Testing a local energy checked on a grid for a cosine potential between two walls

(a) A particle on 0 < θ < π, with ψ = 0 at both ends, has H = −d²/dθ² + V with V = −16 cos θ + 4 cos 2θ (ħ²/2m = 1). E₀ is its lowest energy. Writing ψ = f(θ) sin θ turns H into −∇² + V on f, where ∇²f = f″ + 2f′ cot θ, with weight sin²θ, and V gains the constant 1. With c = cos θ ∈ [−1, 1] and the constant 1 included, V = 8c² − 16c − 3. Let C be the least value of Hξ/ξ at c = −1/2, 0 and 1/2, where ξ > 0 stands for f and has −ξ′/ξ = (2 − 3c) sin θ. Prove or refute the claim E₀ ≥ C.
(b) As in (a), with V = −16 cos θ + 6 cos 2θ (which becomes 12c² − 16c − 5).
(c) As in (a), with V = −16 cos θ + 16 cos 2θ (which becomes 32c² − 16c − 15) and −ξ′/ξ = (3/2 − 9c/2) sin θ.

Bounds are rounded outwards (lower ones down, upper ones up), and in the proof C is rounded towards E₀. Gaps and percentages come from the rounded numbers as printed.

(a) The local energy is 8c² − 16c − 3 + (−12c² + 6c + 3) − (−9c⁴ + 12c³ + 5c² − 12c + 4) = 9c⁴ − 12c³ − 9c² + 2c − 4, with the values
  c = −1/2: 9/16 + 3/2 − 9/4 − 1 − 4 = −83/16
  c = 0: −4
  c = 1/2: 9/16 − 3/2 − 9/4 + 1 − 4 = −99/16
so C = −99/16 > −6.19. But as c → 1 it tends to 9 − 12 − 9 + 2 − 4 = −14, which is lower, so Barta's inequality with ξ does not give C.

Take f = 1 + 3c/2, so that f′ = −(3/2) sin θ. Averaging over the normalized measure, ⟨cⁿ⁺²⟩/⟨cⁿ⟩ = (n + 1)/(n + 4) and odd moments vanish, so ⟨c²⟩ = 1/4 and ⟨c⁴⟩ = 1/8. Then
  norm = ⟨9c²/4 + 3c + 1⟩ = 9/16 + 1 = 25/16
  kinetic = ⟨−9c²/4 + 9/4⟩ = −9/16 + 9/4 = 27/16
  potential = ⟨18c⁴ − 12c³ − 187c²/4 − 25c − 3⟩ = 9/4 − 187/16 − 3 = −199/16
and E₀ ≤ (27/16 − 199/16)/(25/16) = −172/25 = −6.88. That is less than C, so the claim is false.

A valid lower bound. For real W(θ), integrating ‖f′ + Wf‖² by parts gives H = A†A + U, with A = d/dθ + W and U = V + div W − W², where div W = W′ + 2W cot θ. As A†A ≥ 0, E₀ ≥ inf U, and a number lies under U if the difference can be written with no negative term. With W = (bc + a) sin θ, U = b²c⁴ + 2abc³ + (a² − b² + 4b + 8)c² + (−2ab + 3a − 16)c − a² − b − 3, and inf U is largest near a = 2.31 and b = −1.22. For W = (34/15 − 7c/6) sin θ,
  div W = −14c²/3 + 34c/5 + 7/6 and W² = −49c⁴/36 + 238c³/45 − 1133c²/300 − 238c/45 + 1156/225
  U = 49c⁴/36 − 238c³/45 + 711c²/100 − 176c/45 − 3137/450
  U + 116/15 = (c − 1/2)²[(1 − c)(77/30 − 49c/36) + 91/3600] + (1/4)(c − 607/900)² + 419/810000 ≥ 0
so E₀ ≥ −116/15 > −7.74.

So −7.74 ≤ E₀ ≤ −6.88, a gap of 20% of the zero-point energy (4.37). Numerically (uncertified) E₀ ≈ −7.634. On the same scale the lower bound misses it by 2.4%, and the upper by 17%. C ≈ −6.188 lies above the numerical E₀ by 33% of that scale.

(b) The local energy is 12c² − 16c − 5 + (−12c² + 6c + 3) − (−9c⁴ + 12c³ + 5c² − 12c + 4) = 9c⁴ − 12c³ − 5c² + 2c − 6, with the values
  c = −1/2: 9/16 + 3/2 − 5/4 − 1 − 6 = −99/16
  c = 0: −6
  c = 1/2: 9/16 − 3/2 − 5/4 + 1 − 6 = −115/16
so C = −115/16 > −7.19. But as c → 1 it tends to 9 − 12 − 5 + 2 − 6 = −12, which is lower, so Barta's inequality with ξ does not give C.

Take f = 1 + 3c/2, so that f′ = −(3/2) sin θ. Averaging over the normalized measure, ⟨cⁿ⁺²⟩/⟨cⁿ⟩ = (n + 1)/(n + 4) and odd moments vanish, so ⟨c²⟩ = 1/4 and ⟨c⁴⟩ = 1/8. Then
  norm = ⟨9c²/4 + 3c + 1⟩ = 9/16 + 1 = 25/16
  kinetic = ⟨−9c²/4 + 9/4⟩ = −9/16 + 9/4 = 27/16
  potential = ⟨27c⁴ − 189c²/4 − 31c − 5⟩ = 27/8 − 189/16 − 5 = −215/16
and E₀ ≤ (27/16 − 215/16)/(25/16) = −188/25 = −7.52. That is less than C, so the claim is false.

A valid lower bound. With W = (bc + a) sin θ, U = b²c⁴ + 2abc³ + (a² − b² + 4b + 12)c² + (−2ab + 3a − 16)c − a² − b − 5, and inf U is largest near a = 2.12 and b = −1.78. For W = (21/10 − 7c/4) sin θ,
  div W = −7c² + 63c/10 + 7/4 and W² = −49c⁴/16 + 147c³/20 − 539c²/400 − 147c/20 + 441/100
  U = 49c⁴/16 − 147c³/20 + 2539c²/400 − 47c/20 − 383/50
  U + 799/100 = (49/16)(c² − 6c/5 + 3/10)² + (29/300)(c − 3/4)² + c²/300 ≥ 0
so E₀ ≥ −799/100 = −7.99.

So −7.99 ≤ E₀ ≤ −7.52, a gap of 14% of the zero-point energy (3.42). Numerically (uncertified) E₀ ≈ −7.915. On the same scale the lower bound misses it by 2.2%, and the upper by 12%. C ≈ −7.188 lies above the numerical E₀ by 21% of that scale.

(c) The local energy is 32c² − 16c − 15 + (−18c² + 9c/2 + 9/2) − (−81c⁴/4 + 27c³/2 + 18c² − 27c/2 + 9/4) = 81c⁴/4 − 27c³/2 − 4c² + 2c − 51/4, with the values
  c = −1/2: 81/64 + 27/16 − 1 − 1 − 51/4 = −755/64
  c = 0: −51/4
  c = 1/2: 81/64 − 27/16 − 1 + 1 − 51/4 = −843/64
so C = −843/64 < −13.171. But at c = 3/5 it is 6561/2500 − 729/250 − 36/25 + 6/5 − 51/4 = −8301/625, which is lower, so Barta's inequality with ξ does not give C.

With W = (bc + a) sin θ, U = b²c⁴ + 2abc³ + (a² − b² + 4b + 32)c² + (−2ab + 3a − 16)c − a² − b − 15, and inf U is largest near a = 1.47 and b = −4.16. For W = (29/20 − 41c/10) sin θ,
  div W = −82c²/5 + 87c/20 + 41/10 and W² = −1681c⁴/100 + 1189c³/100 + 5883c²/400 − 1189c/100 + 841/400
  U = 1681c⁴/100 − 1189c³/100 + 357c²/400 + 6c/25 − 5201/400
  U + 105/8 = (1681/100)(c² − 29c/82 − 1/24)² + (229/1200)(c − 613/916)² + 6473/824400 ≥ 0
so E₀ ≥ −105/8 = −13.125. That exceeds C, so the claim is true here.

Upper bound. The mean energy of any trial state is at least E₀. Take f = 1 + c, so that f′ = −sin θ. Averaging over the normalized measure, ⟨cⁿ⁺²⟩/⟨cⁿ⟩ = (n + 1)/(n + 4) and odd moments vanish, so ⟨c²⟩ = 1/4 and ⟨c⁴⟩ = 1/8. Then
  norm = ⟨c² + 2c + 1⟩ = 1/4 + 1 = 5/4
  kinetic = ⟨−c² + 1⟩ = −1/4 + 1 = 3/4
  potential = ⟨32c⁴ + 48c³ − 15c² − 46c − 15⟩ = 4 − 15/4 − 15 = −59/4
and E₀ ≤ (3/4 − 59/4)/(5/4) = −56/5 = −11.2.

So −13.125 ≤ E₀ ≤ −11.200, a gap of 37% of the zero-point energy (5.19). Numerically (uncertified) E₀ ≈ −12.8138. On the same scale the lower bound misses it by 6.0%, and the upper by 31%. C ≈ −13.1719 lies below the numerical E₀ by 6.9% of that scale.